22 strictly correlated electrons in an exponential dot with a Gaussian core

In the continuous plane, 22 electrons have a density ρ that is the sum of a part ∝ exp(−r²), holding 3, and a part ∝ exp(−2r/3), holding 19. Pairs at distance d repel with w = 1/d. V is the least mean repulsion of any plan, a joint distribution of the 22 positions with density ρ.

Bounds on V and on integrals are rounded outwards (lower ones down, upper ones up), and percentages come from the printed numbers unless stated otherwise. The tangent's constant term is rounded down.

For a closed-form bound, project each position stereographically to a unit vector X in three dimensions, with r = 1.5 on the equator. Then 1/d = cc′/|X − X′| for c² = 3/(2.25 + r²). By its tangent in |X − X′|² near 1.45², 1/|X − X′| is at least 0.7064 + 0.328 X·X′. The pair sums are squares of Σc and ΣcX less self-terms, and a mean square is at least the squared mean. With ∫ρc ≥ 14.78, ∫ρc² ≤ 11.67 and |∫ρcX| ≥ 0.50, this gives V ≥ ½[0.7064(14.78² − 11.67) + 0.328(0.50² − 11.67)] ≥ 71.1.

Upper bounds. The mean number N(r) within r is 1, 2, … at r = 0.398, 0.587, 0.749, 0.903, 1.06, 1.21, 1.38, 1.55, 1.74, 1.95, 2.16, 2.40, 2.65, 2.92, 3.22, 3.55, 3.93, 4.39, 4.96, 5.74, 7.02. Cut ρ into 2200 thin annuli of equal weight, deal them into 100 equally likely configurations, optimize each one's angles and rotate it at random. Placing electrons at N(r) = t, 1 + t, 2 + t, … for 0 < t < 1 gives V ≤ 82.284, the zigzag t, 2 − t, 2 + t, 4 − t, 4 + t, … gives 82.146, and annealing the deal gives 82.069 (15 s).

Lower bounds. Suppose w ≥ g = u(r) + u(r′) + Σ_{l≤L} K_l(r, r′) cos lθ at all radii and mutual angles θ, where each kernel K_l is positive semidefinite. Summed over all pairs and self-pairs, its term is a sum of squared multipole moments, which average at least those of ρ (zero for l > 0). So V ≥ 21∫ρu + ½∬ρρK₀ − ½Σ∫ρK_l(r, r). A semidefinite program finds g in 22 radial splines, and interval arithmetic checks it everywhere, lowering it slightly where needed. Gaps to the best plan are relative to its repulsion:
L | unknowns | V ≥ | gap | time | g at r = r′ = 2.2
0 | 253 | 59.084 | 28% | 6 s | 0.227
1 | 506 | 74.013 | 9.8% | 11 s | 0.320 + 0.140 cos θ
2 | 759 | 79.068 | 3.7% | 11 s | 0.374 + 0.214 cos θ + 0.067 cos 2θ
3 | 1012 | 80.989 | 1.3% | 15 s | 0.409 + 0.265 cos θ + 0.107 cos 2θ + 0.034 cos 3θ
4 | 1265 | 81.702 | 0.45% | 18 s | 0.432 + 0.301 cos θ + 0.135 cos 2θ + 0.056 cos 3θ + 0.018 cos 4θ
6 | 1771 | 81.992 | 0.094% | 28 s | 0.454 + 0.338 cos θ + 0.165 cos 2θ + 0.080 cos 3θ + 0.035 cos 4θ + 0.013 cos 5θ + 0.003 cos 6θ
8 | 2277 | 81.999 | 0.085% | 50 s | 0.456 + 0.341 cos θ + 0.168 cos 2θ + 0.083 cos 3θ + 0.037 cos 4θ + 0.014 cos 5θ + 0.004 cos 6θ + 0.001 cos 7θ
Terms of g under 0.0005 in size are left out.

So 81.999 ≤ V ≤ 82.069. What follows is uncertified. In the best plan, multipole fluctuations account for 5% of the unrounded gap (l = 1), 4% (l = 2), 4% (l = 3), 5% (l = 4) and 2% (l = 5). The rest is any other l, w − g on the plan's pairs, and discretization.

The bound's derivative approximates the Kantorovich potential v = δV/δρ; a trap −v would balance the repulsion. The last three columns are averages over the best plan, for an electron at r and for the count within r:
r | N(r) | ρ | v − v(9.9) | r² × outward force | distance to nearest neighbour | count's variance
0.17 | 0.20 | 2.1 | 11.4 | 0.03 | 0.75 | 0.2
0.3 | 0.59 | 2.0 | 11.2 | 0.16 | 0.75 | 0.2
0.74 | 2.94 | 1.4 | 9.98 | 1.75 | 0.80 | 0.2
1.1 | 5.29 | 0.93 | 8.78 | 4.02 | 0.90 | 0.4
1.5 | 7.70 | 0.60 | 7.53 | 6.70 | 1.0 | 0.7
1.9 | 9.78 | 0.40 | 6.44 | 9.06 | 1.2 | 0.4
2.4 | 12.02 | 0.27 | 5.32 | 11.61 | 1.5 | 0.3
3.1 | 14.62 | 0.17 | 4.10 | 14.55 | 1.9 | 0.3
3.8 | 16.67 | 0.11 | 3.16 | 16.85 | 2.3 | 0.6
5 | 19.06 | 0.048 | 2.02 | 19.20 | 3.0 | 0.5
7.9 | 21.39 | 0.0069 | 0.539 | 21.07 | 4.9 | 0.2
9.9 | 21.80 | 0.0018 | 0 | 21.42 | 6.5 | 0.2

How closely the rounded series for g follow w at r = r′ = 2.2 (rounded and not yet lowered, they can slightly exceed it):
θ | w | L = 1 | L = 2 | L = 4 | L = 8
15° | 1.741 | 0.455 | 0.639 | 0.888 | 1.011
30° | 0.878 | 0.441 | 0.593 | 0.751 | 0.800
45° | 0.594 | 0.419 | 0.525 | 0.587 | 0.592
60° | 0.455 | 0.390 | 0.448 | 0.450 | 0.453
75° | 0.373 | 0.356 | 0.371 | 0.362 | 0.371
90° | 0.321 | 0.320 | 0.307 | 0.315 | 0.321
105° | 0.286 | 0.284 | 0.261 | 0.286 | 0.287
120° | 0.262 | 0.250 | 0.234 | 0.261 | 0.263
150° | 0.235 | 0.199 | 0.222 | 0.230 | 0.235
180° | 0.227 | 0.180 | 0.227 | 0.228 | 0.226

Each program's dual is a relaxed pair distribution. In any plan 22 + 2⟨Σ_{i<j} cos lθ⟩ is a mean square, but these distributions need to keep it nonnegative only for l ≤ L:
l | L = 1 | L = 2 | L = 4 | L = 8 | plan
1 | 0.3 | 0.2 | 0.1 | 0.1 | 0.3
2 | −427 | 2.1 | 1.7 | 1.3 | 1.7
3 | 82 | −402 | 0.6 | 2.3 | 2.6
4 | 446 | 105 | 9 | 5 | 4
5 | −71 | 49 | −259 | 8 | 7
6 | −364 | 389 | 144 | 12 | 28